Lowest energy at 3/2 flux quanta per cell in a rectangular lattice with plane group pm

A spinless charge in the infinite plane has H = (−i∇ − A)² + V, with

V = −0.1 C₁ − 0.1 C₂ − 0.1 C₃
C₁ = sin y
C₂ = cos x
C₃ = cos x cos y

The coordinates are the phases bᵢ·r of the cell's reciprocal basis, so ∇² = ∂x² + 0.75∂y², with energies in units of ħ²b₁²/2m. Reciprocal vectors G = (h, j) have integer entries, and |G|² = h² + 0.75j². Lengths are in units of 1/b₁. The field B = curl A is uniform, and B times the cell's area is 2π × 3/2. Bound the bottom E₀ of the spectrum.

Bounds are rounded outwards (lower ones down, upper ones up) unless marked ≈, and the factors exp(−X/2) and √(1 − exp(−X)) below are rounded up. Percentages come from the printed numbers.

The cell's area is 4π²/√0.75, so B ≈ 0.2067483, and without V the Landau levels are (2n + 1)B. Term by term V ≥ −(0.1×1 + 0.1×1 + 0.1×1) = −0.3, and subdividing the cell proves V ≥ v = −0.242. Hence E₀ ≥ B + v ≥ −0.0353. By the diamagnetic inequality, E₀ is also at least its value with no field, which plane waves put above −0.0131. To mix the two, let K = (−i∇ − A)² ≥ B and write H = 0.8K + (0.2K + V). The bracket is at least the bottom of −0.2∇² + V, which plane waves put above −0.0595. So E₀ ≥ 0.8B − 0.0595 ≥ 0.1058, better than either.

Let P project on the lowest Landau level. It turns a wave exp(iG·r) into exp(−X/2) times a unitary, with X = |G|²/2B. These are the waves of V and V²:

wave | G² | sum of coefficients' sizes ≤ | X | exp(−X/2) ≤
C₁ | 0.75 | 1 | 1.814 | 0.404
C₂ | 1 | 1 | 2.42 | 0.299
C₃ | 1.75 | 1 | 4.23 | 0.121
C₄ = cos y | 0.75 | 1 | 1.814 | 0.404
C₅ = cos x sin y | 1.75 | 1 | 4.23 | 0.121
C₆ = cos 2y | 3 | 1 | 7.26 | 0.027
C₇ = cos 2x | 4 | 1 | 9.67 | 0.008
C₈ = cos x sin 2y | 4 | 1 | 9.67 | 0.008
C₉ = cos 2x cos y | 4.75 | 1 | 11.5 | 0.004
C₁₀ = cos 2x cos 2y | 7 | 1 | 16.9 | 0.001

So ‖PVP‖ ≤ 0.1×0.404 + 0.1×0.299 + 0.1×0.121 = 0.0824. Each wave leaks out of the level with amplitude √(1 − exp(−X)), so the squared coupling to higher levels is at most (0.1×0.915 + 0.1×0.955 + 0.1×0.993)² ≤ 0.0820. It's also at most ‖PV²P‖, and
V² = 0.0125 + 0.01 C₄ + 0.02 C₅ − 0.0025 C₆ + 0.0075 C₇ + 0.01 C₈ + 0.01 C₉ + 0.0025 C₁₀
makes that at most 0.0125 + 0.01×0.404 + 0.02×0.121 + 0.0025×0.027 + 0.0075×0.008 + 0.01×0.008 + 0.01×0.004 + 0.0025×0.001 ≤ 0.0193. The two blocks of H are at least B − 0.0824 ≥ 0.12434 and 3B + v ≥ 0.37824. The 2×2 matrix with that diagonal and squared coupling 0.0193 gives E₀ ≥ 0.0630, which is no improvement. From above, the level's Gaussian state damps each wave by exp(−X). Centred at (0, 1/2)π, where C₁ ≈ 1.00, C₂ ≈ 1.00 and C₃ ≈ 0, it gives E₀ ≤ 0.1816.

The unitaries for (1, 0) and (0, 1) commute up to exp(±2πi × 2/3), so they reduce to 3×3 clock and shift matrices, times phases exp(iθ₁) and exp(iθ₂). Now let P keep N levels. At each θ, Ritz's method gives an upper bound. Any E < (2N + 1)B + v is a lower one if no eigenvalue falls below it on subtracting [PV²P − (PVP)²]/[(2N + 1)B + v − E] (Schur). The best state's energy is stationary in θ, so a grid of half-spacing δ misses it by at most ½Σ|V(G)|(|h| + |j|)²δ² ≈ 0.300δ², an allowance that the lower bounds include.

N | (2N + 1)B + v | E₀ ≥ | E₀ ≤ | width/(B − E₀) | allowance for θ | time
1 | 0.38 | 0.1168 | 0.1576 | 71% | 0.0010 | 0.2 s
2 | 0.79 | 0.1422 | 0.1571 | 26% | 0.00011 | 0.5 s
4 | 1.62 | 0.1482 | 0.1510 | 4.8% | 1.3×10⁻⁵ | 0.7 s
8 | 3.27 | 0.148905 | 0.148998 | 0.16% | 1.3×10⁻⁵ | 1.1 s
20 | 8.23 | 0.148919 | 0.148933 | 0.024% | 1.3×10⁻⁵ | 3.0 s

So 0.148919 ≤ E₀ ≤ 0.148933, and the lattice lowers the energy by between 0.057815 and 0.057830. The lowest level's upper bound alone finds 85% of the proved 0.057815. At other fields:

flux quanta | B | E₀ | B − E₀
0 | 0 | [−0.0131, −0.0130] | [0.0130, 0.0131]
1 | 0.13783 | [0.0874, 0.0876] | [0.0502, 0.0505]
3/2 | 0.2067483 | [0.148919, 0.148933] | [0.057815, 0.057830]
4 | 0.55133 | [0.4451, 0.4453] | [0.1060, 0.1063]